Binary alloy on the pyrochlore lattice, with V₁, V₂ and V₃

The infinite pyrochlore lattice has sites (0,0,0), (1,1,0), (1,0,1), (0,1,1), repeated with periods (2,2,0), (2,0,2) and (0,2,2), with metric R² = x² + y² + z². Each site has an occupation n = 0 or 1, and H = Σ V nᵢnⱼ, counting each pair once, with couplings labelled by symmetry class. A solute atom has n = 1, and a host atom n = 0.

class | R² | example | pairs per site
1 | 2 | (0,0,0) to (1,1,0) | 3
2 | 6 | (0,0,0) to (2,−1,1) | 6
3 | 8 | (0,0,0) to (−2,2,0), no site at its midpoint | 3

Bound the least energy per site E₀ at each concentration θ from 0 to 1/2, for (V₁, V₂, V₃) = (4, 2, −3), (4, −3, 1), (6, 1, 1), (−4, 1, 1), (12, 7, 5) and (12, 10, 3).

With spatial averages θ = ⟨n⟩ and P = ⟨nᵢnⱼ⟩, the energy per site is E = 3V₁P₁ + 6V₂P₂ + 3V₃P₃. An inequality that holds in every state of a small cluster can be averaged over all the cluster's symmetry images. That makes it a linear constraint on these moments in any configuration, periodic or not. Below, a, b, c, … are the values on a cluster's sites, in order, and brackets give the classes of their pairs. Coexisting domains of two structures attain the chord between their points (θ, E). Kanamori's method proves a chord to be E₀ by writing E minus the chord as a sum of nonnegative terms.

For (4, 2, −3), E = 12P₁ + 12P₂ − 9P₃. A search of periodic cells suggests these structures, with moments (θ, P₁, P₂, P₃):
I: the pure host; (0, 0, 0, 0); E = 0
II: solute atoms only where x + y + z ≡ 0 mod 4 (4-site cell, space group R-3m); (1/4, 0, 0, 1/4); E = −9/4
III: solute atoms only where y ≡ 1 mod 2 (4-site cell, space group Imma); (1/2, 1/6, 1/6, 1/2); E = −1/2

On the pair a (0,0,0), b (−2,2,0) [in class 3], L₁ = ⟨b(1−a)⟩ = θ − P₃ ≥ 0.
Chord I–II is exact, as E + 9θ = 9L₁ + 12P₁ + 12P₂ ≥ 0.
On the right triangle a (2,−2,0), b (0,0,0), c (1,0,1) [bc in class 1; ac in 2; ab in 3], the integer N = a−b+c has ⟨N⟩ = θ and ⟨N²⟩ = 3θ − 2P₁ + 2P₂ − 2P₃, so N(N−1) ≥ 0 gives L₂ = θ − P₁ + P₂ − P₃ ≥ 0.
On the tetrahedron a (−1,−1,0), b (0,0,0), c (1,0,1), d (0,1,1) [ab, bc, bd, cd in 1; ac, ad in 2], N = a+b+c+d has ⟨N⟩ = 4θ and ⟨N²⟩ = 4θ + 8P₁ + 4P₂, so (N−1)(N−2) ≥ 0 gives L₃ = 1 − 4θ + 4P₁ + 2P₂ ≥ 0.
Chord II–III is exact, as E − (7θ − 4) = 5L₁ + 4L₂ + 4L₃ ≥ 0.

The formation energies E − 15θ are −6 (II) and −8 (III). A linear program at fixed θ also bounds E₀, starting from the range that the one-site moment leaves each term alone (Fréchet's inequalities). The table gives its bound at the θ of II and III as larger clusters are admitted, and the worst gap there, relative to the 17/4 by which III beats a random arrangement with the same θ, which has E = 15/4.

θ | 1/4 | 1/2 | gap
each term alone (Fréchet) | −9/4 | −9/2 | 94%
plus L on ≤ 3 sites | −9/4 | −9/2 | 94%
plus L on ≤ 4 sites | −9/4 | −1/2 | 0

For (4, −3, 1), E = 12P₁ − 18P₂ + 3P₃. The candidates are:
I: θ = 0, E = 0
IV: solute atoms only at (0,0,0), (2,3,1), (3,1,2), (1,2,3), with periods (4,0,0), (0,4,0), (0,0,4) (16-site cell, space group P4₁32); (1/4, 0, 1/8, 0); E = −9/4
V: solute atoms only where 2x + y ≡ 0, 1 mod 4 (8-site cell, space group P4₃22); (1/2, 1/6, 1/3, 1/6); E = −7/2

On (0,0,0), (1,1,0), (2,−1,1) [ab in 1; ac, bc in 2], (a+b−c)(a+b−c−1) ≥ 0 gives L₄ = θ + P₁ − 2P₂ ≥ 0.
Chord I–IV is exact, as E + 9θ = 9L₄ + 3P₁ + 3P₃ ≥ 0.
On (2,2,0), (0,1,1), (2,0,2) [ab, bc in 2; ac in 3], (a−b+c)(a−b+c−1) ≥ 0 gives L₅ = θ − 2P₂ + P₃ ≥ 0.
On the regular tetrahedron a (0,0,0), b (1,1,0), c (1,0,1), d (0,1,1) [all pairs in class 1], N = a+b+c+d has ⟨N⟩ = 4θ and ⟨N²⟩ = 4θ + 12P₁, so (N−1)(N−2) ≥ 0 gives L₆ = 1 − 4θ + 6P₁ ≥ 0.
Chord IV–V is exact, as E − (−5θ − 1) = 6L₄ + 3L₅ + L₆ ≥ 0.
The formation energies E + 3θ are −3/2 (IV) and −2 (V). At θ = 1/2 the linear program's bound, with Fréchet's inequalities always kept, drops from −7/2 to −11/2 without L₄, −4 without L₅ and −39/10 without L₆. No other single L matters there.

For (6, 1, 1), E = 18P₁ + 6P₂ + 3P₃. The candidates are:
I: θ = 0, E = 0
VI: solute atoms only at (0,0,0), (2,2,0), (−1,3,0), (1,5,0), (1,−2,3), (−1,0,3), (2,1,3), (0,3,3), with periods (4,4,0), (4,−4,0), (2,0,6) (48-site cell, space group C2/c); (1/6, 0, 0, 0); E = 0
VII: solute atoms only at (0,1,1), (1,4,1), with periods (2,0,2), (0,2,2), (2,2,−4) (8-site cell, space group C2/c); (1/4, 0, 1/24, 1/12); E = 1/2
VIII: solute atoms only at (0,−2,−2), (2,0,−2), (1,3,−2), (0,0,0), (2,2,0), (−1,3,0), (1,5,0), (2,−1,1), (0,1,1), (3,2,1), (1,4,1), (1,−2,3), (−1,0,3), (2,1,3), (0,3,3), (1,1,4), with periods (4,4,0), (4,−4,0), (2,0,6) (48-site cell, space group P-1); (1/3, 1/18, 1/12, 1/18); E = 5/3
IX: solute atoms only at (0,0,0), (2,2,0), (1,5,0), (0,1,1), (3,2,1), (1,4,1), (1,3,2), (0,3,3), with periods (2,0,2), (2,4,−2), (−2,4,2) (16-site cell, space group C2/c); (1/2, 1/6, 1/4, 1/6); E = 5

Chord I–VI is exact, as E = 18P₁ + 6P₂ + 3P₃ ≥ 0.
On a (1,1,0), b (2,2,0), c (1,0,1), d (0,1,1), e (2,0,2), f (0,2,2) [ab, ac, ad, cd, ce, df in 1; ae, af, bc, bd, cf, de in 2; be, bf, ef in 3], N = a+b+c+d+e+f has ⟨N⟩ = 6θ and ⟨N²⟩ = 6θ + 12P₁ + 12P₂ + 6P₃, so (N−1)(N−2) ≥ 0 gives L₇ = 1 − 6θ + 6P₁ + 6P₂ + 3P₃ ≥ 0.
Chord VI–VII is exact, as E − (6θ − 1) = L₇ + 12P₁ ≥ 0.
Chord VII–VIII is exact, as E − (14θ − 3) = 2L₆ + L₇ ≥ 0.
On the sites of L₇, N = a+b+c+d+e+f has ⟨N⟩ = 6θ and ⟨N²⟩ = 6θ + 12P₁ + 12P₂ + 6P₃, so (N−2)(N−3) ≥ 0 gives L₈ = 1 − 4θ + 2P₁ + 2P₂ + P₃ ≥ 0.
Chord VIII–IX is exact, as E − (20θ − 5) = 2L₆ + 3L₈ ≥ 0.
The formation energies E − 27θ are −9/2 (VI), −25/4 (VII), −22/3 (VIII) and −17/2 (IX). At θ = 1/2 the linear program's bound drops from 5 to 21/5 without L₆ and 4 without L₈. No other single L matters there.

For (−4, 1, 1), E = −12P₁ + 6P₂ + 3P₃. The candidates are:
I: θ = 0, E = 0
X: solute atoms only at (0,−1,−1), (−1,0,−1), (−1,−1,0), (−4,0,0), (0,0,0), (1,1,0), (1,0,1), (0,1,1), (0,0,4), (1,1,4), (3,3,4), (1,0,5), (0,1,5), (0,3,7), with periods (2,4,−2), (−2,4,2), (6,0,6) (48-site cell, space group Cmce); (7/24, 1/6, 1/24, 0); E = −7/4
XI: solute atoms only where 9x + 7y + z ≡ 0, 2, 8, 16, 22 mod 24 (24-site cell, space group P-1); (11/24, 1/3, 5/24, 1/8); E = −19/8
XII: solute atoms only at (0,0,0), (1,1,0), (2,2,0), (3,3,0), (1,0,1), (0,1,1), (3,2,1), (0,3,3), with periods (2,0,2), (2,4,−2), (−2,4,2) (16-site cell, space group P2₁/m); (1/2, 3/8, 1/4, 1/6); E = −5/2

On (−1,−1,0), (0,0,0), (1,0,1) [ab, bc in 1; ac in 2], (a−b+c)(a−b+c−1) ≥ 0 gives L₉ = θ − 2P₁ + P₂ ≥ 0.
Chord I–X is exact, as E + 6θ = 6L₉ + 3P₃ ≥ 0.
On (0,0,0), (−2,2,0), (−2,0,2) [all pairs in class 3], (a+b+c−1)(a+b+c−2) ≥ 0 gives L₁₀ = 1 − 3θ + 3P₃ ≥ 0.
On a (3,0,−1), b (3,−1,0), c (4,0,0), d (1,1,0), e (2,2,0), f (1,0,1), g (3,2,1), k (2,0,2), l (3,1,2), m (0,2,2), o (1,3,2), p (1,2,3), add these lines, whose means follow the arrows:
  −2(d + e + f + g + k + l) → −12θ
  −2(ab + ac + bc + de + df + eg + fk + gl + kl + mo + mp + op) → −24P₁
  −2(dg + dk + ef + el + fl + gk) − 3(ad + ae + bf + bk + cg + cl + dm + eo + fm + go + kp + lp) → −48P₂
  8(dl + ek + fg) + 6(af + ag + bd + bl + ce + ck + do + em + fp + gp + km + lo) → 96P₃
Over 2¹² states the least sum is −12, so L₁₁ = 1 − θ − 2P₁ − 4P₂ + 8P₃ ≥ 0.
On a cluster of 18 sites, optimized weights (not listed), checked on all 2¹⁸ states, give L₁₂ = 11 + 24θ − 126P₁ + 84P₂ + 42P₃ ≥ 0.
Chord X–XI is not proved: E − (−(15/4)θ − 69/94) = (198/47)L₉ + (31/94)L₁₀ + (21/188)L₁₁ + (5/188)L₁₂ ≥ 0 falls 117/1504 short, at moments (50/141, 21/94, 13/141, 1/47) for which no structure was found.
Chord XI–XII is exact, as E − (−3θ − 1) = 6L₉ + L₁₀ ≥ 0.
The formation energies E + 3θ are −7/8 (X), −1 (XI) and −1 (XII). At θ = 1/2 the linear program's bound drops from −5/2 to −22/7 without L₉ and −671/252 without L₁₀. No other single L matters there.

For (12, 7, 5), E = 36P₁ + 42P₂ + 15P₃. The candidates are:
I: θ = 0, E = 0
VI: θ = 1/6, E = 0
XIII: solute atoms only where z ≡ 0 mod 3 (12-site cell, space group I4₁/amd); (1/3, 1/9, 0, 1/9); E = 17/3
XIV: solute atoms only at (0,−2,−2), (2,0,−2), (1,3,−2), (0,0,0), (1,1,0), (−2,2,0), (2,2,0), (−1,3,0), (3,3,0), (0,4,0), (1,5,0), (2,−1,1), (0,1,1), (3,2,1), (1,4,1), (1,−2,3), (0,−1,3), (−1,0,3), (3,0,3), (−2,1,3), (2,1,3), (1,2,3), (0,3,3), (1,1,4), with periods (4,4,0), (4,−4,0), (2,0,6) (48-site cell, space group Cc); (1/2, 2/9, 1/6, 2/9); E = 55/3

Chord I–VI is exact, as E = 36P₁ + 42P₂ + 15P₃ ≥ 0.
On a (1,1,0), b (2,2,0), c (1,0,1), d (0,1,1), e (3,2,1), f (2,3,1), g (2,0,2), k (3,1,2), l (0,2,2), m (1,3,2), add:
  −(c + d + e + f + g + k + l + m) − 2(a + b) → −12θ
  2ab + ac + ad + be + bf + cd + cg + dl + ef + ek + fm + gk + lm → 14P₁
  ae + af + ag + al + bc + bd + bk + bm + ck + cl + dg + dm + eg + em + fk + fl → 16P₂
  ak + am + bg + bl → 4P₃
Over 2¹⁰ states the least sum is −2, so L₁₃ = 1 − 6θ + 7P₁ + 8P₂ + 2P₃ ≥ 0.
Chord VI–XIII is exact, as E − (34θ − 17/3) = (11/3)L₇ + 2L₁₃ + 4P₂ ≥ 0.
On (2,2,0), (1,0,1), (3,1,2) [all pairs in class 2], (a+b+c−1)(a+b+c−2) ≥ 0 gives L₁₄ = 1 − 3θ + 3P₂ ≥ 0.
On a cluster of 18 sites, optimized weights (not listed), checked on all 2¹⁸ states, give L₁₅ = 9 − 32θ + 16P₁ + 20P₂ + 2P₃ ≥ 0.
Chord XIII–XIV is not proved: E − (76θ − 119/6) = 14L₈ + (4/3)L₁₄ + (1/2)L₁₅ ≥ 0 falls 1/6 short.
The formation energies E − 93θ are −31/2 (VI), −76/3 (XIII) and −169/6 (XIV). At θ = 1/2 the linear program's bound drops from 109/6 to 169/10 without L₈, 393/22 without L₁₄ and 18 without L₁₅. No other single L matters there.

For (12, 10, 3), E = 36P₁ + 60P₂ + 9P₃. The candidates are:
I: θ = 0, E = 0
VI: θ = 1/6, E = 0
II: θ = 1/4, E = 9/4
XIII: θ = 1/3, E = 5
XIV: θ = 1/2, E = 20

Chord I–VI is exact, as E = 36P₁ + 60P₂ + 9P₃ ≥ 0.
Chord VI–II is exact, as E − (27θ − 9/2) = (9/2)L₁₃ + (9/2)P₁ + 24P₂ ≥ 0.
On a (1,1,0), b (2,2,0), c (1,0,1), d (0,1,1), e (3,2,1), f (2,3,1), g (2,0,2), k (3,1,2), l (0,2,2), add:
  −(c + d + e + f + g + k + l) − 2(a + b) → −11θ
  2ab + ac + ad + be + bf + cd + cg + dl + ef + ek + gk → 12P₁
  ae + af + ag + al + bc + bd + bk + cl + dg + eg + fk + fl → 12P₂
  ak + bg + bl → 3P₃
Over 2⁹ states the least sum is −2, so L₁₆ = 2 − 11θ + 12P₁ + 12P₂ + 3P₃ ≥ 0.
Chord II–XIII is exact, as E − (33θ − 6) = 3L₁₆ + 24P₂ ≥ 0.
Chord XIII–XIV is not proved: E − (90θ − 51/2) = 6L₈ + 6L₁₄ + (3/2)L₁₅ ≥ 0 falls 1/2 short.
The formation energies E − 105θ are −35/2 (VI), −24 (II), −30 (XIII) and −65/2 (XIV). At θ = 1/3 the linear program's bound drops from 5 to 39/8 without L₁₆. No other single L matters there.

The searches whose results were kept took 2 s.